Ground state of 27 particles with the Coulomb repulsion 1/r in a 2D Mexican-hat trap

27 identical classical particles move in 2 dimensions, each with the energy U = ρ⁴/4 − ρ² at distance ρ from the centre. Each of the 351 pairs adds v = 1/r, with r the straight-line distance. Enclose the lowest energy E₀ over all configurations.

Bounds, including the cost of any other n, are rounded outwards (lower ones down, upper ones up). Gaps come from the printed bounds.

The tangent in r² at r = 2.67 gives v ≥ 0.56179 − 0.026269r² (rounded outwards). As Σ_pairs r² ≤ 27 Σρ², each particle is left with U − 0.709263ρ² ≥ −2.9216, and E₀ ≥ 118.3. A regular 27-gon at ρ = 1.98 has the distances 0.46, 0.913, 1.354, 1.777, 2.176, 2.545, 2.88, 3.176, 3.429, 3.636, 3.794, 3.9, 3.953. Unrounded, they give v = 2.175, 1.095, 0.7383, 0.5627, 0.4595, 0.3929, 0.3472, 0.3148, 0.2916, 0.2750, 0.2636, 0.2564, 0.2530, with U = −0.07802, so E₀ ≤ 198.4.

The best of 600 numerical descents (9 mirror lines), with its particles grouped by ρ, and with distances and energies from the unrounded positions:
particles | ρ | azimuths φ (°) | nearest r | ΣU | Σv within
9 | 1.322 | 20 60 100 140 180 220 260 300 340 | 0.799 | −8.8575 | 22.6309
18 | 2.07 to 2.12 | 0 20 40 60 80 100 120 140 160 180 200 220 240 260 280 300 320 340 | 0.729 | 7.6226 | 74.2121
Pairs between rows add 87.4867. The total, verified and rounded up, gives E₀ ≤ 183.095.

Let K(x, x′) = Σ_m K_m(ρ, ρ′) cos m(φ − φ′). If each K_m is a positive semidefinite form in a few functions of ρ, then Σ_ij K, with i = j included, is a sum of squares. Subtracting it and sharing the one-body terms among the pairs gives E₀ ≥ 351 min [v − 2K(x, x′) + W(x) + W(x′)] with W = [U − K(x, x)]/26. With functions adapted to the trial configuration above, a semidefinite program picks K at sampled positions, and the minimum is then bounded rigorously on small cells, and far out by the growth of U. Its dual, the relaxed optimum, is a pair distribution that no configuration need have. The table gives its (uncertified) particle count and mean ρ in zones cut midway between the rows above. Gaps are relative to 27a|v′(a)| = 37.0, with a = 0.729 the median nearest distance.
functions for m = 0, 1, … | relaxed optimum | lower bound | gap | seconds
3 2 2 1 1 | 0.87 at 0.73, 26.13 at 1.93 | 162.2 | 56% | 4.1
5 3 2 2 2 1 1 1 1 | 3.93 at 1.11, 23.07 at 1.95 | 175.48 | 21% | 5.5
6 4 4 4 3 3 2 2 2 1 1 1 1 | 5.91 at 1.13, 21.09 at 2.03 | 181.29 | 4.9% | 8.2
8 7 6 6 5 5 4 4 4 3 3 2 2 2 1 1 1 1 | 9 at 1.33, 18 at 2.09 | 182.964 | 0.35% | 27
11 9 9 8 8 7 7 6 6 5 5 5 4 4 4 3 3 2 2 2 2 1 1 1 1 | 9.01 at 1.32, 17.99 at 2.09 | 183.019 | 0.21% | 75

A harmonic costs nothing on a thin ring where its own sum vanishes. On the trial's largest row, the unrounded angles give Σ_ij cos m(φ − φ′) = 0 for m = 1 to 14. Most of the best kernel's gap of 0.076 is lost in passing from sampled positions to whole cells.

The number n of particles with ρ < 1.6875 is 9 in the trial and 9.01 in the best kernel's relaxed optimum. Once n is fixed, pairs with two, one or no particles there can have separate minima. For n = 9 a new kernel gives 36 × 0.520555 + 162 × 0.521652 + 153 × 0.521553 ≥ 183.045. One more kernel is made for n = 0 to 8 together and one for n = 10 to 27 together (208 s in all), and each n takes the best bound from any kernel, the earlier ones included:
n | E, at least
0 to 6 | 183.419
7 | 183.279
8 | 183.136
9 | 183.045
10 | 183.122
11 | 183.255
12 to 27 | 183.389
Every ground state thus has n = 9, and any other n costs at least 0.027 more. In all, 183.045 ≤ E₀ ≤ 183.095, a gap of 0.14% against the tangent's 175%.